Proving Temple's hypothesis for ¹A₁, ³A₁ and ³E in HeH₃³⁺ (regular tetrahedron, R = 1 bohr)

Two electrons move in the continuum around fixed nuclei: He, H(1), H(2) and H(3) form a regular tetrahedron of edge R, where R = 1. In atomic units Ĥ = h₁ + h₂ + 1/r₁₂, with h = −∇²/2 − 2/r_He − 1/r_H(1) − 1/r_H(2) − 1/r_H(3). Energies omit the nuclear repulsion, 3·1/1 + 3·2/1 = 9. The point group is C3v, with He at (0, 0, 0.49), H(1) at (0.58, 0, −0.33), H(2) at (−0.29, 0.50, −0.33) and H(3) at (−0.29, −0.50, −0.33). In each of the sectors ¹A₁ (totally symmetric), ³A₁ and ³E (transforming like x), the levels are E₀ ≤ E₁ ≤ …, with each multiplet counted once. How much repulsion must a bound on E₁ keep for Temple's inequality to bound E₀?

Bounds are rounded outwards (lower ones and ρ down, upper ones up). Gaps and widths come from the printed numbers, and the gaps are rounded up.

For a normalized ψ of K symmetrized correlated Gaussians, λ = ⟨Ĥ⟩ is an upper bound and r = (Ĥ − λ)ψ is the residual. If λ < ρ ≤ E₁, then (Ĥ − E₀)(Ĥ − ρ) ≥ 0, which gives Temple's E₀ ≥ λ − ‖r‖²/(ρ − λ). Even with half its kinetic energy, h is certified to stay above −7.3. So with T the electrons' kinetic energy and any s > 0, Ĥ + c ≥ (T + s)/2 for c = 14.6 + s/2. Dividing the product by Ĥ + c discounts the residual's short wavelengths, and gives the weighted bound E₀ ≥ λ − μ(ρ + c)/(ρ − λ) for a certified μ ≥ 2⟨r|(T + s)⁻¹|r⟩. Both norms are rounded up far enough to cover the rounding of λ.

The states of h below −0.58 are counted by the eigenvalues above 1 of its Birman–Schwinger kernel. Expanding that in 2024 Sturmians, with a bound on the rest, shows that eigenvalue number 31 is at most 0.941, so there are only 30: 11×a₁ + 9×e + a₂. Gaussian orbitals |i⟩ approximate those, and 3×a₁ + 3×e more, marked °, allow for correlation. Bounds on their residuals prove h ≥ Σ eᵢ|i⟩⟨i| − 0.58(1 − P), where P projects on all 39. These are the main ones used below, with their radius about the centre of charge, their mean inverse distance from each kind of centre (which shows where they sit) and their e:

orbital | √⟨r²⟩ | ⟨1/r_He⟩ | ⟨1/r_H(1)⟩ | e
1a₁ | 0.776 | 1.91 | 1.22 | −5.242
2a₁ | 1.16 | 1.33 | 1.04 | −3.092
1e | 1.31 | 0.88 | 0.98 | −2.690
3a₁ | 2.04 | 0.72 | 0.60 | −1.951
4a₁ | 2.3 | 0.59 | 0.57 | −1.437
2e | 2.2 | 0.57 | 0.56 | −1.408
3e | 2.3 | 0.51 | 0.53 | −1.355
5a₁ | 2.7 | 0.53 | 0.47 | −1.324
4e | 3.0 | 0.44 | 0.46 | −1.242
6a₁ | 4.0 | 0.38 | 0.34 | −1.006
5e | 4.3 | 0.32 | 0.32 | −0.792
10a₁ | 5.0 | 0.30 | 0.27 | −0.750
11a₁ | 6.5 | 0.23 | 0.21 | −0.612
10e° | 2.3 | 1.00 | 0.96 | −0.253
13a₁° | 2.3 | 1.72 | 0.94 | −0.095
14a₁° | 2.7 | 1.41 | 0.79 | 0.050

Without repulsion a configuration has its bare energy, the sum of its e. A state with an electron outside P is only known to lie above −5.242 − 0.58 = −5.822, a ceiling on every bound from these orbitals. Bazley's projection restores part of the repulsion: by Cauchy–Schwarz, 1/r₁₂ is at least the operator that is (Q r₁₂ Q)⁻¹ on a set Q of configurations and 0 elsewhere, so that replacement lowers every level. A bound is set either by an eigenvalue of the matrix inside Q or by something left outside. Q starts from the lowest two configurations. Each later step adds the lowest one outside if that holds the bound down, and otherwise the one that gains most at that step. The first few give a certificate: with their bare energies D on a diagonal and a rounded matrix M ≥ Q r₁₂ Q, completing squares in D + M⁻¹ − x leaves as many negative ones as there are eigenvalues below x. That is done with the exact M⁻¹ and shown rounded, without terms under 0.0005, and rounding M and x can leave it a little below the table's row for the same configurations. The conclusions use each table's last row, and not these short certificates. Each table also shows how far below λ the two bounds on E₀ fall with that ρ, rounded up.

¹A₁ has 14·15/2 (a₁⊗a₁) + 12·13/2 (e⊗e) + 1·2/2 (a₂⊗a₂) = 184 configurations. With K = 128 (65 s), λ = −9.2456531, ‖r‖² = 0.125, s = 2, c = 15.6 and μ = 6.31×10⁻⁶.

added to Q | its bare energy | ρ set by | ρ | ρ − λ | Temple gap | weighted gap
nothing |  | 1a₁ 2a₁ | −8.334 | 0.9116531 | 0.138 | 0.0000503
(1a₁)² | −5.242 − 5.242 = −10.484 | 1a₁ 2a₁ | −8.334 | 0.9116531 | 0.138 | 0.0000503
1a₁ 2a₁ | −5.242 − 3.092 = −8.334 | Q's matrix | −7.423 | 1.8226531 | 0.0686 | 0.0000284
1a₁ 5a₁ | −5.242 − 1.324 = −6.566 | Q's matrix | −7.408 | 1.8376531 | 0.0681 | 0.0000282
1a₁ 13a₁° | −5.242 − 0.095 = −5.337 | Q's matrix | −7.388 | 1.8576531 | 0.0673 | 0.0000279
1a₁ 4a₁ | −5.242 − 1.437 = −6.679 | Q's matrix | −7.375 | 1.8706531 | 0.0669 | 0.0000278
1a₁ 10a₁ | −5.242 − 0.750 = −5.992 | Q's matrix | −7.363 | 1.8826531 | 0.0664 | 0.0000277
all 184 |  | Q's matrix | −7.290 | 1.9556531 | 0.0640 | 0.0000269

Dropping the repulsion already gives ρ > λ. For the first three, with x = −7.41:

rows of M | rows of M⁻¹, to four decimals | diagonal of D + M⁻¹ − x
0.983  −0.105  −0.027 | 1.0287  0.1016  0.0208 | −2.0453
−0.105  1.116  −0.258 | 0.1016  0.9272  0.0932 | 0.0032
−0.027  −0.258  2.596 | 0.0208  0.0932  0.3947 | 1.2387

The quadratic form is about −2.045(v₁ − 0.050v₂ − 0.010v₃)² + 1.239(v₃ + 0.076v₂)² + 0.0010v₂². Outside Q nothing is below 1a₁ 3a₁ at −7.193, so E₁ ≥ −7.41, against the table's −7.408.

³A₁ has 14·13/2 (a₁⊗a₁) + 12·11/2 (e⊗e) = 157 configurations. With K = 128 (61 s), λ = −7.565195, ‖r‖² = 0.143, s = 5, c = 17.1 and μ = 1.58×10⁻⁵.

added to Q | its bare energy | ρ set by | ρ | ρ − λ | Temple gap | weighted gap
nothing |  | 1a₁ 3a₁ | −7.193 | 0.372195 | 0.385 | 0.000421
1a₁ 2a₁ | −5.242 − 3.092 = −8.334 | 1a₁ 3a₁ | −7.193 | 0.372195 | 0.385 | 0.000421
1a₁ 3a₁ | −5.242 − 1.951 = −7.193 | Q's matrix | −6.701 | 0.864195 | 0.166 | 0.000191
1a₁ 6a₁ | −5.242 − 1.006 = −6.248 | Q's matrix | −6.690 | 0.875195 | 0.164 | 0.000188
1a₁ 14a₁° | −5.242 + 0.050 = −5.192 | Q's matrix | −6.682 | 0.883195 | 0.162 | 0.000187
1a₁ 11a₁ | −5.242 − 0.612 = −5.854 | 1a₁ 4a₁ | −6.679 | 0.886195 | 0.162 | 0.000186
1a₁ 4a₁ | −5.242 − 1.437 = −6.679 | Q's matrix | −6.675 | 0.890195 | 0.161 | 0.000186
all 157 |  | Q's matrix | −6.658 | 0.907195 | 0.158 | 0.000182

Dropping the repulsion already gives ρ > λ. For the first three, with x = −6.691:

rows of M | rows of M⁻¹, to four decimals | diagonal of D + M⁻¹ − x
1.457  −0.045  −0.011 | 0.6869  0.0163  0.0043 | −0.9561
−0.045  2.034  −0.520 | 0.0163  0.5100  0.0705 | 0.0080
−0.011  −0.520  3.762 | 0.0043  0.0705  0.2756 | 0.7186

The quadratic form is about −0.956(v₁ − 0.017v₂ − 0.004v₃)² + 0.719(v₃ + 0.098v₂)² + 0.0014v₂². Outside Q nothing is below 1a₁ 4a₁ at −6.679, so E₁ ≥ −6.691, against the table's −6.690.

³E has 14·12 (a₁⊗e) + 12·11/2 (e⊗e) + 12·1 (e⊗a₂) = 246 configurations. With K = 128 (53 s), λ = −7.202954, ‖r‖² = 0.113, s = 5, c = 17.1 and μ = 3.75×10⁻⁵.

added to Q | its bare energy | ρ set by | ρ | ρ − λ | Temple gap | weighted gap
nothing |  | 1a₁ 2e | −6.650 | 0.552954 | 0.205 | 0.000709
1a₁ 1e | −5.242 − 2.690 = −7.932 | 1a₁ 2e | −6.650 | 0.552954 | 0.205 | 0.000709
1a₁ 2e | −5.242 − 1.408 = −6.650 | 1a₁ 3e | −6.597 | 0.605954 | 0.187 | 0.000650
1a₁ 3e | −5.242 − 1.355 = −6.597 | 1a₁ 4e | −6.484 | 0.718954 | 0.158 | 0.000554
1a₁ 4e | −5.242 − 1.242 = −6.484 | Q's matrix | −6.192 | 1.010954 | 0.112 | 0.000405
1a₁ 5e | −5.242 − 0.792 = −6.034 | Q's matrix | −6.186 | 1.016954 | 0.112 | 0.000403
1a₁ 10e° | −5.242 − 0.253 = −5.495 | Q's matrix | −6.178 | 1.024954 | 0.111 | 0.000400
all 246 |  | Q's matrix | −6.166 | 1.036954 | 0.109 | 0.000396

Dropping the repulsion already gives ρ > λ. For the first three, with x = −6.192:

rows of M | rows of M⁻¹, to four decimals | diagonal of D + M⁻¹ − x
1.535  −0.017  −0.053 | 0.6520  0.0051  0.0150 | −1.0880
−0.017  2.180  0.005 | 0.0051  0.4588  −0.0009 | 0.0008
−0.053  0.005  2.305 | 0.0150  −0.0009  0.4342 | 0.0292

The quadratic form is about −1.088(v₁ − 0.005v₂ − 0.014v₃)² + 0.0294(v₃ − 0.028v₂)² + 0.0008v₂². Outside Q nothing is below 1a₁ 4e at −6.484, so E₁ ≥ −6.484.

Below, E₀ is enclosed by λ and the smallest gap. Separate Ritz calculations bound E₁ from above. The width of E₀'s enclosure is given relative to the ionization energy (the ion's ground energy, from a separate trial function, less this level's upper bound: −5.241 + 9.245 = 4.004 for ¹A₁, −5.241 + 7.565 = 2.324 for ³A₁, −5.241 + 7.202 = 1.961 for ³E).

sector | leading configurations of E₀ → E₁ (uncertified) | E₀ | width | E₁ | E₁ − E₀
¹A₁ | (1a₁)² (97%) → 1a₁ 2a₁ (93%) | [−9.2456800, −9.2456531] | 0.00067% | [−7.29, −7.218] | [1.955, 2.028]
³A₁ | 1a₁ 2a₁ (99%) → 1a₁ 3a₁ (97%) | [−7.565377, −7.565195] | 0.0078% | [−6.658, −6.649] | [0.907, 0.917]
³E | 1a₁ 1e (98%) → 1a₁ 2e (91%) | [−7.203350, −7.202954] | 0.020% | [−6.166, −6.148] | [1.036, 1.056]

The second Ritz value of ψ's Gaussians, −7.175 in ¹A₁, −6.643 in ³A₁ and −6.071 in ³E, is above E₁ and would be a false ρ. The lowest triplet is ³A₁, as the same methods give ³E ≥ −7.203350 and at least −5.822 in every other sector.